Two-electron density-matrix bounds for triplet ScCl at 3.9 Å, (10e, 10o)

The bond is stretched from 2.29 to 3.9 Å. H is the Coulomb Hamiltonian of 10 electrons in the 10 natural orbitals of a ³A₂ CASSCF/cc-pVDZ solution, with 14 inner orbitals (8 a₁, 3 b₁, 3 b₂) kept full. This finite model is defined by its integrals in double precision, and its lower bounds say nothing about the continuum.

Orbitals (C2v labels; outer means beyond the valence shells):
1 (a₁): Cl 3sσ
2 (b₁), 3 (b₂): Cl 3pπ
4 (a₁): Cl 3pσ
5 (a₁): Sc 4sσ
6 (a₂): Sc 3dδ
7 (a₁): outer Cl dσ
8 (b₁), 9 (b₂): outer Cl dπ
10 (a₁): outer Cl dδ

The determinant Φ with occupations |2222110000⟩ and unpaired spins up lies at −1219.2539 hartree. E is H's lowest triplet eigenvalue, in millihartree (mEh) from there, and −E will be called the correlation energy. How closely does each positivity condition bound E, and what does it forbid?

Energy bounds are rounded outwards (lower ones down, upper ones up). The gaps and percentages that follow come from the printed numbers, and are rounded down where marked ≥.

⟨H⟩ is linear in the one- and two-electron density matrices (the moments), so its minimum under conditions that every state obeys is a lower bound, here certified in interval arithmetic. The minimizing moments are called the optimum. With annihilators a, occupations n = a†a and their total N, ⟨B†B⟩ ≥ 0 for any linear combination B of monomials aa (D), a†a† (Q) or a†a (G). For aaa (T1) or a†aa (T2), the three-electron terms cancel in ⟨B†B + BB†⟩ ≥ 0. T2′ is ⟨B†B + CC†⟩ ≥ 0, where C is of type a†aa and B adds single annihilators to it. The moments are averaged over the triplet (Ψ's below, too), and obey the sum rules ⟨S²⟩ = 2 and ⟨X(N − 10)⟩ = 0 for X = 1 or a†a. So the 10 electrons form 14 singlet and 31 triplet pairs, as do the 10 holes. The 755 distinct moments fill blocks of these sizes.
operators | A₁ | A₂ | B₁ | B₂
D, Q, spin 0 | 22 | 9 | 12 | 12
D, Q, spin 1 | 12 | 9 | 12 | 12
G, spin 0 | 34 | 18 | 24 | 24
G, spin 1 | 34 | 18 | 24 | 24
T1, spin 1/2 | 93 | 73 | 82 | 82
T1, spin 3/2 | 24 | 32 | 32 | 32
T2, spin 1/2 | 284 | 220 | 248 | 248
T2, spin 3/2 | 117 | 105 | 114 | 114

H couples Φ by V = 145 mEh to a function with occupations |2121111100⟩ that lies Δ = 2135 above it, so those two alone reach about Δ/2 − √(V² + Δ²/4) = −9.8. Full CI (7,476 ³A₂ functions) gives a state Ψ with the leading weights |2222110000⟩ 0.975, |2121111100⟩ 0.0031, |2211111010⟩ 0.0031, |2220112000⟩ 0.0024, |2121110101⟩ 0.0019, |2211110011⟩ 0.0019 and occupations 1.998, 1.986, 1.986, 1.980, 1.000, 1.000, 0.014, 0.013, 0.013, 0.011. Ψ proves E ≤ −62.640 and is numerically exact, so a lower bound's gap to that is its own slack. Among cheaper upper bounds, CISD (247 functions) gives −61.29, CISDT (1,337 functions) gives −61.67 and CISDTQ (3,713 functions) gives −62.629, with excitations counted by orbital occupations.

In the ladder, Pauli caps each spin orbital at one electron. An eigenvalue is the least value of a condition's mean square over B with coefficients of norm 1, and the last column has those below −10⁻⁵ of the next two conditions, at each optimum.
conditions | E ≥ | gap | gap over −E | seconds | eigenvalues
D | −6096 | 6033.36 | 9632% | 0.4 | Q −4.0, G −20
D+Pauli | −3642 | 3579.36 | 5714% | 0.5 | Q −1.0, G −5.4
DQ | −768 | 705.36 | 1126% | 0.7 | G −1.2, T1 −0.50
DG | −110.6 | 47.96 | 77% | 1 | Q −0.22, T1 −0.21
DQG | −83.5 | 20.86 | 33% | 1 | T1 −0.012, T2 −0.0090
DQG+T1 | −72.88 | 10.24 | 16% | 2.7 | T2 −0.0061, T2′ −0.0071
DQG+T2 | −65.98 | 3.34 | 5.3% | 14 | T1 −0.0037, T2′ −0.0014
DQG+T1+T2 | −65.30 | 2.66 | 4.2% | 19 | T2′ −0.00088
DQG+T1+T2′ | −62.907 | 0.267 | 0.43% | 25 | –

D alone lets orbital 6 [Sc 3dδ] hold 5.00 electrons, and Pauli closes 41% of the D gap.

The D+Pauli optimum violates Q, for example on orbital 6 [Sc 3dδ]. For B = a†₆↑a†₆↓, B†B = (1−n₆↑)(1−n₆↓) = 1 − n₆↑ − n₆↓ + n₆↑n₆↓ has the rounded mean 0.000 in Ψ, but −1.000 in that optimum. In all, Q closes 80% of the D+Pauli gap. Imposing this inequality alone gives E ≥ −3412, or 8.0% of the gain from Q.

The DQ optimum violates G, for example on orbitals 1 [Cl 3sσ] and 5 [Sc 4sσ]. For B = a†₁↑a₅↓, B†B = (1−n₁↑)n₅↓ = n₅↓ − n₁↑n₅↓ has the mean 0.001 in Ψ, but −0.173 in that optimum. In all, G closes 97% of the DQ gap. Imposing this inequality alone gains next to nothing. All of G on these 2 orbitals gains next to nothing.

The DG optimum violates Q, for example on orbital 5 [Sc 4sσ]. For B = a†₅↑a†₅↓, B†B = (1−n₅↑)(1−n₅↓) = 1 − n₅↑ − n₅↓ + n₅↑n₅↓ has the rounded mean 0.000 in Ψ, but −0.099 in that optimum. In all, Q closes 57% of the DG gap. Imposing this inequality alone gives E ≥ −102.6, or 30% of the gain from Q.

The DQG optimum violates T1, for example on orbitals 2, 3 [Cl 3pπ] and 10 [outer Cl dδ]. For B = a₁₀↑a₃↑a₂↑ (braces are anticommutators), {B†, B} = n₂↑n₃↑n₁₀↑ + (1−n₂↑)(1−n₃↑)(1−n₁₀↑) = 1 − n₂↑ − n₃↑ − n₁₀↑ + n₂↑n₃↑ + n₂↑n₁₀↑ + n₃↑n₁₀↑ has the mean 0.001 in Ψ, but −0.006 in that optimum. In all, T1 closes 51% of the DQG gap. Imposing this inequality alone gives E ≥ −83.2, or 2.8% of the gain from T1. All of T1 on these 3 orbitals gives E ≥ −83.0, or 4.7% of that gain.

The DQG optimum violates T2, for example on orbitals 4 [Cl 3pσ] and 6 [Sc 3dδ]. For B = a†₄↓a₆↓a₆↑, {B†, B} = (1−n₄↓)n₆↑n₆↓ + n₄↓(1−n₆↑)(1−n₆↓) = n₄↓ − n₄↓n₆↑ − n₄↓n₆↓ + n₆↑n₆↓ has the rounded mean 0.000 in Ψ, but −0.008 in that optimum. In all, T2 closes 84% of the DQG gap. Imposing this inequality alone gains next to nothing. All of T2 on these 2 orbitals gains next to nothing.

The DQG+T1 optimum violates T2, for example on orbitals 2 [Cl 3pπ] and 6 [Sc 3dδ]. For B = a†₂↓a₆↓a₆↑, {B†, B} = (1−n₂↓)n₆↑n₆↓ + n₂↓(1−n₆↑)(1−n₆↓) = n₂↓ − n₂↓n₆↑ − n₂↓n₆↓ + n₆↑n₆↓ has the rounded mean 0.0000 in Ψ, but −0.0007 in that optimum. In all, T2 closes 74% of the DQG+T1 gap. Imposing this inequality alone gains next to nothing. All of T2 on these 2 orbitals gains next to nothing.

T2′ closes 90% of the DQG+T1+T2 gap. Its eigenvalue −0.00088 at that optimum belongs to B = 0.62 a₁↑ + 0.33 a₄↑ + 0.29 a₇↑ + 0.14 n₇↓a₇↑ + 0.14 a†₄↓a₇↓a₄↑ + …

The optima's moments, here and above, are uncertified. In this selection, n with no arrow counts both spins, and S is an orbital's spin.
rounded mean of | Ψ | DQG+T1+T2′ | DQG+T1 | DQG | DQ
n₁ | 1.998 | 1.998 | 1.996 | 1.988 | 1.878
n₂, n₃ | 1.986 | 1.985 | 1.977 | 1.953 | 1.880
n₄ | 1.980 | 1.979 | 1.969 | 1.950 | 1.874
n₅ | 1.000 | 1.001 | 1.020 | 1.065 | 1.006
n₆ | 1.000 | 1.001 | 1.002 | 1.021 | 1.000
n₇ | 0.014 | 0.015 | 0.017 | 0.019 | 0.122
n₈, n₉ | 0.013 | 0.013 | 0.014 | 0.017 | 0.120
n₁₀ | 0.011 | 0.011 | 0.012 | 0.015 | 0.120
a†₇↑a†₇↓a₄↓a₄↑ | −0.050 | −0.050 | −0.064 | −0.070 | −0.292
a†₁₀↑a†₁₀↓a₂↓a₂↑ | −0.037 | −0.037 | −0.045 | −0.052 | −0.155
a†₈↑a†₈↓a₂↓a₂↑ | −0.036 | −0.036 | −0.045 | −0.050 | −0.189
S₅·S₆ | 0.250 | 0.249 | 0.244 | 0.220 | 0.000
S₄·S₇ | −0.005 | −0.005 | −0.004 | −0.004 | −0.001

So −62.907 ≤ E ≤ −62.640. CISD provably holds at least 61.29/83.5 ≥ 73.4% of the correlation energy by DQG, and 61.29/62.907 ≥ 97.4% by DQG+T1+T2′.